Γ₈⊗(e + t₂) Jahn–Teller model: fifth level of a sector

An electronic quartet is coupled to five degenerate vibrations aᵢ through Hermitian 4×4 matrices with ΓᵢΓₖ + ΓₖΓᵢ = 2δᵢₖ. Their number of quanta, N = Σaᵢ†aᵢ, has no cut-off, and in units of one quantum
H = N + 0.8ΣᵢΓᵢ(aᵢ + aᵢ†).
Enclose the fifth-lowest eigenvalue E among the states that H connects to a state of one quantum that ΣΓᵢaᵢ annihilates.

Bounds are rounded outwards (lower ones down, upper ones up). Gaps come from the printed numbers.

With A = ΣΓᵢaᵢ, anticommutation gives AA† + A†A = 2N + 5. So repeated A† generates a chain from N = 1, along which A†A takes the values 0, 7, 2, 9, 4, …. In this chain d(n) = ⟨n|H|n⟩ and β(n) = ⟨n−1|H|n⟩², counting sites from 0.
d(2j) = 2j + 1, β(2j) = 0.64(2j).
d(2j+1) = 2j + 2, β(2j+1) = 0.64(2j+7).
Thus d = 1, 2, 3, 4, 5, 6, 7, 8, … and β = 0, 4.48, 1.28, 5.76, 2.56, 7.04, 3.84, 8.32, ….

For any weight q > 0, a link can lower the energy by at most qψ(n)² + (β/q)ψ(n−1)², by a completed square. So H ≥ diag R, with R(n) = d(n) − q(n) − β(n+1)/q(n+1) and q(0) = 0. For the tail, q(2j) = 0.4(2j) and q(2j+1) = 0.25(2j+7) give
R(2j) = 2j + 1 − 0.4(2j) − 2.56 = 1.2j − 1.56,
R(2j+1) = 2j + 2 − 0.25(2j+7) − 1.6 = 1.5j − 1.35.
Beyond site 13, R(n) ≥ R(14) = 6.84 ≥ x = 4.1, so there the pivots of H − x, eliminated inwards by p(n) = d(n) − x − β(n+1)/p(n+1), are at least q(n). From q(14) = 5.6, rounding down:
p(13): 9.9 − 8.96/5.6 → 8.3
p(12): 8.9 − 12.16/8.3 → 7.434
p(11): 7.9 − 7.68/7.434 → 6.866
p(10): 6.9 − 10.88/6.866 → 5.315
p(9): 5.9 − 6.4/5.315 → 4.695
p(8): 4.9 − 9.6/4.695 → 2.855
p(7): 3.9 − 5.12/2.855 → 2.106
p(6): 2.9 − 8.32/2.106 → −1.051
p(5): 1.9 + 3.84/1.051 → 5.553
p(4): 0.9 − 7.04/5.553 → −0.368
p(3): −0.1 + 2.56/0.368 → 6.856
p(2): −1.1 − 5.76/6.856 → −1.941
p(1): −2.1 + 1.28/1.941 → −1.441
p(0): −3.1 + 4.48/1.441 → 0.008
With four negative pivots, Sylvester's law of inertia allows at most four levels below x, so E ≥ 4.1.

Cutting the chain after site 13 can only raise each level (Ritz). At x = 4.102, rounding up:
p(13): 9.898 → 9.898
p(12): 8.898 − 12.16/9.898 → 7.67
p(11): 7.898 − 7.68/7.67 → 6.897
p(10): 6.898 − 10.88/6.897 → 5.321
p(9): 5.898 − 6.4/5.321 → 4.696
p(8): 4.898 − 9.6/4.696 → 2.854
p(7): 3.898 − 5.12/2.854 → 2.105
p(6): 2.898 − 8.32/2.105 → −1.054
p(5): 1.898 + 3.84/1.054 → 5.542
p(4): 0.898 − 7.04/5.542 → −0.372
p(3): −0.102 + 2.56/0.372 → 6.78
p(2): −1.102 − 5.76/6.78 → −1.951
p(1): −2.102 + 1.28/1.951 → −1.445
p(0): −3.102 + 4.48/1.445 → −0.001
Five are negative, so E < 4.102.

Likewise, with more digits and enough sites to converge, for levels 1 to 6:
level | uncoupled | lower | upper
1 | 1 | −0.8817 | −0.8816
2 | 2 | 0.6866 | 0.6867
3 | 3 | 2.2743 | 2.2744
4 | 4 | 3.6106 | 3.6107
5 | 5 | 4.1012 | 4.1013
6 | 6 | 5.5195 | 5.5196
Levels 4 and 5 stay at least 0.490 apart.

Levels 4 to 6 have the mean spacing D ≈ 0.954. Each row is a separate certificate, whose pivots keep more digits than the worked ones.
last site kept | lower (pivots) | upper (chain cut there) | gap/D | time
4 | 1.65 (tail) | 6.93 | 5.5 | 3 ms
6 | 3.15 (tail) | 5.62 | 2.6 | 3 ms
8 | 4.02 | 4.30 | 0.29 | 3 ms
11 | 4.0993 | 4.1037 | 0.0046 | 3 ms
14 | 4.101208 | 4.101224 | 1.7e-5 | 3 ms
17 | 4.1012172196 | 4.1012172260 | 6.7e-9 | 4 ms
(tail): set by the least R further out.

The uncertified eigenvector's largest weights are 20% on site 7, 17% on site 1 and 14% on site 4, with ⟨N⟩ ≈ 5.77.